Testing the textbook uncertainty estimate for a three-term power-law potential in two dimensions

(a) A particle in two dimensions has H = −∇² + V with V = 4r² + 2r − 10/r (ħ²/2m = 1). E₀ is its lowest energy. The kinetic energy here is at least 1/⟨r²⟩. Let C be the minimum over s > 0 of F = 1/s² + V(s). Prove or refute the claim E₀ ≥ C.
(b) E₀ is its lowest energy with angular momentum ℓ = 1. The kinetic energy here is at least 4/⟨r²⟩. Let C be the minimum over s > 0 of F = 4/s² + V(s). The rest is as in (a).
(c) E₀ is its lowest energy with angular momentum ℓ = 3. The kinetic energy here is at least 16/⟨r²⟩. Let C be the minimum over s > 0 of F = 16/s² + V(s). The rest is as in (a).

Bounds, including those on C, are rounded outwards (lower ones down, upper ones up). Gaps and percentages come from the rounded numbers as printed.

(a) The ground state has no node, so work among radial states. Here ∇²ψ = ψ″ + ψ′/r, with weight r.

Jensen's inequality would settle it if V were convex in r², but 2r and −10/r are concave in it. Here F = 4s² + 2s − 10/s + 1/s², and
  s²(F + 25) = 4s⁴ + 2s³ + 25s² − 10s + 1 = 25(s − 1/5)² + 4s⁴ + 2s³ ≥ 0
while F(1/6) = 1/9 + 1/3 − 60 + 36 = −212/9 < −23.5555. So C is at most that, and at least −25.

The state ψ = e^(−ar) has ⟨rⁿ⁺¹⟩/⟨rⁿ⟩ = (n + 2)/(2a), and kinetic energy a². So ⟨H⟩ = a² + 6/a² + 2/a − 20a, which has a minimum near a = 10.0, and a = 10 gives E₀ ≤ 100 + 3/50 + 1/5 − 200 = −4987/50 = −99.74. That is less than C, so the claim is false.

A valid lower bound. For real W(r), integrating ‖ψ′ + Wψ‖² by parts gives H = A†A + U, with A = d/dr + W and U = V + div W − W², where div W = W′ + W/r (it is enough to treat ψ that vanish near r = 0). As A†A ≥ 0, E₀ ≥ inf U, and a number lies under U if the difference can be written with no negative term. With W = br + a, U = (4 − b²)r² + (2 − 2ab)r + 2b − a² + (a − 10)/r, and inf U is largest near a = 10.0 and b = 0.140. For W = 3r/20 + 10,
  div W = 3/10 + 10/r and W² = 9r²/400 + 3r + 100
  U = 1591r²/400 − r − 997/10
  U + 2993/30 = 1591r²/400 − r + 1/15 = (15/4)(r − 2/15)² + 91r²/400 ≥ 0
so E₀ ≥ −2993/30 > −99.7667.

So −99.7667 ≤ E₀ ≤ −99.7400, a gap of 0.027% of the kinetic energy (100). Numerically (uncertified) E₀ ≈ −99.74044. On the same scale the lower bound misses it by 0.026%, and the upper by 0.00044%. C ≈ −24.44501 lies above the numerical E₀ by 75% of that scale.

(b) Writing ψ = re^(iθ)f(r) makes f a radial function in 4 dimensions, with ∇²f = f″ + 3f′/r and weight r³.

Jensen's inequality would settle it if V were convex in r², but 2r and −10/r are concave in it. Here F = 4s² + 2s − 10/s + 4/s², and
  s²(F + 3) = 4s⁴ + 2s³ + 3s² − 10s + 4 = (s − 5/8)²(4s² + 7s + 163/16) + 21/1024 ≥ 0
while F(2/3) = 16/9 + 4/3 − 15 + 9 = −26/9 < −2.888. So C is at most that, and at least −3.

The state f = e^(−ar) has ⟨rⁿ⁺¹⟩/⟨rⁿ⟩ = (n + 4)/(2a), and kinetic energy a². So ⟨H⟩ = a² + 20/a² + 4/a − 20a/3, which has a minimum near a = 3.83, and a = 4 gives E₀ ≤ 16 + 5/4 + 1 − 80/3 = −101/12 < −8.416. That is less than C, so the claim is false.

A valid lower bound. For real W(r), integrating ‖f′ + Wf‖² by parts gives H = A†A + U, with A = d/dr + W and U = V + div W − W², where div W = W′ + 3W/r (it is enough to treat f that vanish near r = 0). With W = kr + b + a/r, U = (4 − k²)r² + (2 − 2bk)r − 2ak − b² + 4k + (−2ab + 3b − 10)/r + (2a − a²)/r², and inf U is largest near a = 0.0171, b = 3.20 and k = 1.04. For W = 31r/30 + 16/5 + 1/(50r),
  div W = 62/15 + 48/(5r) + 1/(25r²) and W² = 961r²/900 + 496r/75 + 7711/750 + 16/(125r) + 1/(2500r²)
  U = 2639r²/900 − 346r/75 − 1537/250 − 66/(125r) + 99/(2500r²)
  r²(U + 5396/625) = 2639r⁴/900 − 346r³/75 + 3107r²/1250 − 66r/125 + 99/2500 = (r − 3/5)²[(11/4)(r − 1/5)² + 41r²/225] + 2r³/375 ≥ 0
so E₀ ≥ −5396/625 > −8.634.

So −8.634 ≤ E₀ ≤ −8.416, a gap of 1.5% of the kinetic energy (14.4). Numerically (uncertified) E₀ ≈ −8.5420. On the same scale the lower bound misses it by 0.64%, and the upper by 0.88%. C ≈ −2.9477 lies above the numerical E₀ by 39% of that scale.

(c) Writing ψ = r³e^(3iθ)f(r) makes f a radial function in 8 dimensions, with ∇²f = f″ + 7f′/r and weight r⁷.

Jensen's inequality would settle it if V were convex in r², but 2r and −10/r are concave in it. Here F = 4s² + 2s − 10/s + 16/s², and
  s²(F − 164/15) = 4s⁴ + 2s³ − 164s²/15 − 10s + 16 = 4(s² + s/4 − 7/4)² + (169/60)(s − 15/13)² ≥ 0
while F(5/4) = 25/4 + 5/2 − 8 + 256/25 = 1099/100 = 10.99. So C is at most that, and at least 164/15 > 10.933.

The state f = e^(−a²r²/2) has ⟨rⁿ⁺²⟩/⟨rⁿ⟩ = (n + 8)/(2a²) and ⟨r⟩ = 35√π/(32a), and kinetic energy 4a². So ⟨H⟩ = 4a² + 16/a² + 35√π/(16a) − 25√π·a/8, which has a minimum near a = 1.69, and a = 5/3 gives E₀ ≤ 100/9 + 144/25 + 21√π/16 − 125√π/24 < 9.966. That is less than C, so the claim is false.

A valid lower bound. For real W(r), integrating ‖f′ + Wf‖² by parts gives H = A†A + U, with A = d/dr + W and U = V + div W − W², where div W = W′ + 7W/r (it is enough to treat f that vanish near r = 0). With W = br + a, U = (4 − b²)r² + (2 − 2ab)r + 8b − a² + (7a − 10)/r, and inf U is largest near a = 1.43 and b = 1.68. For W = 5r/3 + 10/7,
  div W = 40/3 + 10/r and W² = 25r²/9 + 100r/21 + 100/49
  U = 11r²/9 − 58r/21 + 1660/147
  U − 15737/1617 = 11r²/9 − 58r/21 + 841/539 = (11/9)(r − 87/77)² ≥ 0
so E₀ ≥ 15737/1617 > 9.732.

So 9.732 ≤ E₀ ≤ 9.966, a gap of 2.0% of the kinetic energy (11.5). Numerically (uncertified) E₀ ≈ 9.8587. On the same scale the lower bound misses it by 1.1%, and the upper by 0.93%. C ≈ 10.9378 lies above the numerical E₀ by 9.4% of that scale.